Free energy of the Ising model with four-spin terms on the square lattice with two types of bond

The infinite square lattice has a site at each integer (x,y). Sites that differ by (1,0) share a bond of type 1, and those that differ by (0,1) share a bond of type 2. Each site has a spin + or −, and δᵢⱼ is 1 for equal spins and 0 otherwise. Likewise tᵢⱼₖₗ = 1 marks four spins whose product is +. The Boltzmann weight has a factor (1/2)^δᵢⱼ for each bond of type 1, 3^δᵢⱼ for each bond of type 2 and (2/3)^(tᵢⱼₖₗ) for each set of four sites that form a ring of bonds. Bound κ = lim Z^(1/N), where Z sums these weights on a rectangle of N sites with free boundaries. The free energy per site is −kT ln κ.

Bounds are rounded outwards (lower ones down, upper ones up), and the gaps between them come from the printed numbers.

Let λₙ and μₙ be the growth factors of Z per row on an open strip and on a cylinder, with rows of n sites along x. Building Z column by column instead uses a matrix S that is symmetric, because the weights are mirror symmetric. Rayleigh's principle for S, with half of a strip as trial vector, gives κ^(n−m) ≥ λₙ/λₘ for odd m < n, and tr Sⁿ gives κⁿ ≤ μₙ for even n (Calkin–Wilf).

Each growth factor is the top eigenvalue of a transfer matrix T. Rows equivalent under spatial symmetry or exchanging + with − form one class. Entry (i, j) sums the weights of all rows of class j that can follow one of class i.

Strip of 1, on + alone: λ₁ = 4.
Strip of 2, on ++, +−: 3T = [10 18; 9 20], so λ₂ = (15 + √187)/3 ≈ 9.5583.
Cylinder of 2, joined both ways round, on ++, +−: 18T = [20 108; 27 80], so μ₂ = (25 + 3√106)/9 ≈ 6.2097.
Strip of 3, on +++, ++−, +−+: 9T = [28 72 108; 18 110 72; 27 72 112] maps (58, 55, 59) to (11956, 11342, 12134), so 12134/59 ≤ 9λ₃ ≤ 11342/55. Numerically, λ₃ ≈ 22.883.
Cylinder of 3, on +++, ++−: 27T = [28 324; 27 328], so μ₃ = (178 + 12√217)/27 ≈ 13.140.
Strip of 4, on ++++, +++−, ++−+, ++−−, +−+−, +−−+: 108T = [328 720 2160 216 1944 648; 180 980 1404 540 2160 720; 270 702 1960 360 1440 1080; 108 1080 1440 656 1296 972; 243 1080 1440 324 2624 432; 162 720 2160 486 864 1312], so λ₄ ≈ 54.776.
Cylinder of 4, on ++++, +++−, ++−−, +−+−: 648T = [656 8640 2592 11664; 540 8132 4320 8640; 324 8640 5540 5184; 729 8640 2592 10496] maps (21, 19, 17, 20) to (455280, 412088, 368824, 433453), so 433453/20 ≤ 648μ₄ ≤ 368824/17. Numerically, μ₄ ≈ 33.461.
Strip of 5, on +++++, ++++−, +++−+, +++−−, ++−++, ++−+−, ++−−+, +−++−, +−+−+, +−−−+: 324T = [976 2016 6048 864 3024 7776 2592 7776 11664 1296; 504 2600 2808 2160 1944 11880 2808 8640 7776 2016; 756 1404 6820 1980 1296 5616 4320 7920 12096 1296; 216 2160 3960 3464 864 8640 3960 8424 7776 1944; 756 1944 2592 864 3904 8064 6048 7776 5184 2916; 486 2970 2808 2160 2016 10400 2808 8640 8064 1944; 324 1404 4320 1980 3024 5616 6820 7920 5184 3024; 486 2160 3960 2106 1944 8640 3960 13856 3456 864; 729 1944 6048 1944 1296 8064 2592 3456 15616 3024; 324 2016 2592 1944 2916 7776 6048 3456 12096 3904], so λ₅ ≈ 131.12.

Each eigenvalue lies between a Rayleigh quotient and the largest ratio (Tv)ᵢ/vᵢ of a positive vector (Collatz–Wielandt), and what follows uses those enclosures unrounded, or the exact values. The table skips some odd n, takes the best m, and gives the least gap so far in ln κ over the estimated entropy, Δ ≈ 0.54 per site.
n | m | κ ≥ | κ ≤ | gap/Δ | time
2 | 1 | 2.3895 | 2.4920 | 7.8% | <0.01 s
3 | 1 | 2.3917 | – | 7.6% | <0.01 s
4 | 3 | 2.3937 | 2.4052 | 0.89% | <0.01 s
5 | 3 | 2.3937 | – | 0.89% | <0.01 s
6 | 5 | 2.3937 | 2.3962 | 0.19% | <0.01 s
8 | 7 | 2.39377 | 2.39437 | 0.046% | <0.01 s
10 | 9 | 2.39377 | 2.39394 | 0.013% | 0.01 s
12 | 11 | 2.393776 | 2.393825 | 0.0038% | 0.04 s
14 | 13 | 2.393776 | 2.393792 | 0.0012% | 0.2 s
16 | 15 | 2.3937765 | 2.3937813 | 0.00037% | 0.8 s

Parity matters here: λ₃/λ₂ = 2.39404 exceeds κ and μ₃^(1/3) = 2.360 is below κ. Strips and cylinders with rows along y give 2.39377 ≤ κ ≤ 2.39438 up to n = 10.

Altogether 0.8728722 ≤ ln κ ≤ 0.8728743. With all weights raised to the powers 1 ∓ 0.005, μ₁₆ gives κ ≤ 2.3897733 and κ ≤ 2.3978154. As ln κ is convex in that power, chords to κ ≥ 2.3937765 bound its slope, the mean log weight per site: 0.3347 ≤ ⟨ln w⟩ ≤ 0.3372. So the entropy has 0.5356 ≤ ln κ − ⟨ln w⟩ ≤ 0.5382.